The ground-state spin of spins 3/2 on an elongated triangular bipyramid

All 8 sites have spin s = 3/2. H = Σ J Sᵢ·Sⱼ over 15 bonds:
J = 2 on 1–3, 1–4, 2–7, 3–6, 5–8
J = 1 on 1–2, 1–7, 2–3, 2–5, 3–7, 4–5, 4–6, 4–8, 5–6, 6–8
Without diagonalizing, which total spin from 0 to 12 has the least energy E(S)? M is the total Sᶻ.

Bounds are rounded outwards (lower ones down, upper ones up). Differences and the percentage come from the printed bounds.

Lieb–Mattis fails on the loop 1–2–3–1, with its 3 antiferromagnetic bonds. A best collinear state turns 3, 4, 5, 7 down and frustrates 1–2, 3–7, 4–5, 6–8, for an energy −45 + 2×9 = −27 and |M| = 0.

S(A) sums the spins on the sites A, and a ⊗ b → c gives the sizes of two spins and of their sum. In a coupled state Sᵢ acts as gᵢS(A) (projection theorem), with g = 1 at first. Joining A to B adds the energy K times the product S(A)·S(B), where K = Σ J gᵢgⱼ over the bonds between them:
  Align S(1,6) to 3: g = 1/2.
  Align S(3,4) to 3: g = 1/2.
  S₅ with S₈, 3/2 ⊗ 3/2 → 0: product (0 − 3.75 − 3.75)/2 = −3.75, K = 2, energy −7.5.
  S(1,6) with S(3,4), 3 ⊗ 3 → 0: product (0 − 12 − 12)/2 = −12, K = 3×2×(1/2)×(1/2) + 1×(1/2)×(1/2) = 1.75, energy −21.
  S₂ with S₇, 3/2 ⊗ 3/2 → 0: product (0 − 3.75 − 3.75)/2 = −3.75, K = 2, energy −7.5.
So min E ≤ −2×7.5 − 21 = −36, with S = 0. A matrix-product state certifies E(0) ≤ −37.265. Any sector with a lower bound above that is out.

Split H − 3.5M into solvable pieces, whose minima add up to a lower bound. M′ is a piece's own M:
  1.5 S₁·S₄ − 1.5M′ is least at 3/2 ⊗ 3/2 → 0: 1.5×(−3.75) − 1.5×0 = −5.625; likewise S₃·S₆
  0.5 S₂·S₅ is least at 3/2 ⊗ 3/2 → 0: 0.5×(−3.75) = −1.875
  0.75 S₂·S₇ − 1.5M′ is least at 3/2 ⊗ 3/2 → 1: 0.75×(−2.75) − 1.5×1 = −3.5625
  0.75 S₅·S₈ − 1.5M′ is least at 3/2 ⊗ 3/2 → 1: 0.75×(−2.75) − 1.5×1 = −3.5625
  0.5 S₁·S(3,4) is least at 3/2 ⊗ 3 → 3/2: 0.5×(−6) = −3; likewise S₃·S(1,6)
  0.25 S₂·S(5,7) is least at 3/2 ⊗ 3 → 3/2: 0.25×(−6) = −1.5
  0.25 S₅·S(2,8) is least at 3/2 ⊗ 3 → 3/2: 0.25×(−6) = −1.5
  0.5 S(1,2,3,7)² − 2M′ is least at spin 1: 0.5×2 − 2×1 = −1
  0.5 S(4,5,6,8)² − 2M′ is least at spin 1: 0.5×2 − 2×1 = −1
Bonds in several pieces get their full J: 1 + 2×0.5 = 2 on 1–3; 1.5 + 0.5 = 2 on 1–4; 0.5 + 2×0.25 = 1 on 2–5; 1 + 0.75 + 0.25 = 2 on 2–7, 5–8 (and bonds equivalent by symmetry). The pieces' fields total 2 + 1.5 = 3.5 on every site. Subtract the squares' s(s+1) terms, 15. The sum is −2×5.625 − 1.875 − 3.5625 − 3.5625 − 2×3 − 1.5 − 1.5 − 1 − 1 − 15 = −46.25, so at M = S, E(S) ≥ −46.25 + 3.5S. That reaches −37.265 at S ≈ 2.57, and excludes S ≥ 3.

A moment bound minimizes ⟨H⟩ requiring only ⟨O†O⟩ ≥ 0 for spin polynomials O of a given degree (at degree 3, scalars and vectors on connected sites), and that S² acts as S(S+1) in the moments used. Optimality adds two facts about a sector's lowest state: ⟨[H, Sᵢ·Sⱼ×Sₖ]⟩ = 0, and ⟨[O, [H, O]]⟩ ≥ 0 for O = Σ c Sᵢ·Sⱼ. Certified bounds on E(S) (costs are for S = 0), with a dash where one wasn't run:
S | multiplets | degree 1 (18 moments, <0.1 s) ≥ | degree 2 (244, 0.1 s) ≥ | + optimality (244, 0.2 s) ≥ | + degree 3 (1510, 6 s) ≥ | trial ≤
0 | 364 | −45.001 | −37.426 | −37.389 | −37.271 | −37.265
1 | 1000 | −44.150 | −36.488 | −36.429 | −36.254 | −36.169
2 | 1400 | −42.423 | −34.549 | – | – | –
The spins not listed are already excluded.

Degree 1 removes none; degree 2 removes S = 1 and 2. E(0) is enclosed to 0.006 (0.016% of 37.265). So the ground state has S = 0, as the collinear state suggests. The lowest level of another spin lies between −36.254 + 37.265 = 1.011 and −36.169 + 37.271 = 1.102 higher.

Uncertified, symmetrized ⟨Sᵢ·Sⱼ⟩ at S = 0 in the last relaxation (trial state in brackets), for one bond of each symmetry class: −0.02 (−0.02) on 1–2, −2.79 (−2.79) on 1–3, −3.15 (−3.15) on 1–4, −0.06 (−0.06) on 1–7, −2.03 (−2.04) on 2–5, −3.49 (−3.49) on 2–7, −0.02 (−0.02) on 4–5, −2.79 (−2.79) on 4–6, −0.06 (−0.06) on 4–8, −3.49 (−3.49) on 5–8.